Bazley's bounds for two particles on a 3-sphere, with softened dipolar repulsion

Two spin-½ fermions on the surface of a 3-sphere in ℝ⁴ have H = −½(∇₁² + ∇₂²) + V, with V = 2/(1 + r³) along the chord r, for unit radius. E is the lowest level of symmetry ¹S, whose states are functions of r alone.

Bounds are rounded outwards (lower ones down, upper ones up). Gaps come from the printed numbers.

Write the state as f(r) times the free state with orbital momenta 0 and 0. On f, H = K + V, and means ⟨…⟩ have the weight r²(4 − r²)^(1/2) on [0, 2]. Here Krᵏ = ¼k(k + 4) rᵏ − k(k + 1) rᵏ⁻², so Kr² = −6 + 3r² and Kr⁴ = −20r² + 8r⁴. ⟨Krᵏ⟩ = 0 and ⟨r⟩ = μ = (64/15)/π ≈ 1.358122 give ⟨r²⟩ = 2, ⟨r³⟩ = (16/7)μ, ⟨r⁴⟩ = 5, ⟨r⁵⟩ = (128/21)μ, ⟨r⁶⟩ = 14, ⟨r⁷⟩ = (4096/231)μ, ⟨r⁸⟩ = 42, ⟨r⁹⟩ = (163840/3003)μ and ⟨r¹¹⟩ = (524288/3003)μ.

K has eigenfunctions f₀ = 1, f₁ = 1 − (1/2)r² and f₂ = 1 − (4/3)r² + (1/3)r⁴, at 0, 3 and 8, and ⟨f₁²⟩ = ⟨1 − r² + (1/4)r⁴⟩ = 1 − 2 + 5/4 = 1/4 and ⟨f₂²⟩ = ⟨1 − (8/3)r² + (22/9)r⁴ − (8/9)r⁶ + (1/9)r⁸⟩ = 1 − 16/3 + 110/9 − 112/9 + 14/3 = 1/9. If P projects on the first n, Schwarz's inequality gives Bazley's V ≥ P(PV⁻¹P)⁻¹P. K plus this smaller operator is an n × n matrix with all other levels untouched, so its levels are lower bounds. V⁻¹ = (1 + r³)/2 needs
⟨f₀|1 + r³|f₀⟩ = ⟨1 + r³⟩ = 1 + (16/7)μ
⟨f₀|1 + r³|f₁⟩ = ⟨1 − (1/2)r² + r³ − (1/2)r⁵⟩ = 1 − 1 + (16/7)μ − (64/21)μ = −(16/21)μ
⟨f₁|1 + r³|f₁⟩ = ⟨1 − r² + r³ + (1/4)r⁴ − r⁵ + (1/4)r⁷⟩ = 1/4 + (48/77)μ
⟨f₀|1 + r³|f₂⟩ = ⟨1 − (4/3)r² + r³ + (1/3)r⁴ − (4/3)r⁵ + (1/3)r⁷⟩ = (16/231)μ
⟨f₁|1 + r³|f₂⟩ = ⟨1 − (11/6)r² + r³ + r⁴ − (11/6)r⁵ − (1/6)r⁶ + r⁷ − (1/6)r⁹⟩ = −(752/3003)μ
⟨f₂|1 + r³|f₂⟩ = ⟨1 − (8/3)r² + r³ + (22/9)r⁴ − (8/3)r⁵ − (8/9)r⁶ + (22/9)r⁷ + (1/9)r⁸ − (8/9)r⁹ + (1/9)r¹¹⟩ = 1/9 + (1072/3861)μ.
Normalized, V⁻¹ ≈ [[2.052, −1.035, 0.1411], [−1.035, 2.193, −1.020], [0.1411, −1.020, 2.197]], which is inverted before rounding.
n = 1 gives the level 2/(1 + (16/7)μ) ≈ 0.487 < 3, so E ≥ 0.487.
For n = 2, inverting and adding K gives [[0.6394, 0.3017], [0.3017, 3.5983]], with lowest eigenvalue 2.11885 − √(1.47945² + 0.3017²) ≈ 0.609 < 8, so E ≥ 0.608.
For n = 3, inverting and adding K gives [[0.668, 0.377, 0.132], [0.377, 3.794, 0.345], [0.132, 0.345, 8.607]], with lowest eigenvalue 0.622 < 15, so E ≥ 0.622.

Rayleigh–Ritz in the same functions gives upper bounds. Here are the bounds on E, with gaps relative to V's shift of this level, about 0.623.
n | lower | upper | gap
1 | 0.487 | 0.672 | 30%
2 | 0.608 | 0.625 | 2.7%
4 | 0.623106 | 0.623152 | 0.0074%
8 | 0.6231484 | 0.6231498 | 0.00022%
16 | 0.62314969431 | 0.62314969468 | 5.9×10⁻⁸%
Altogether 0.62314969431 ≤ E ≤ 0.62314969468.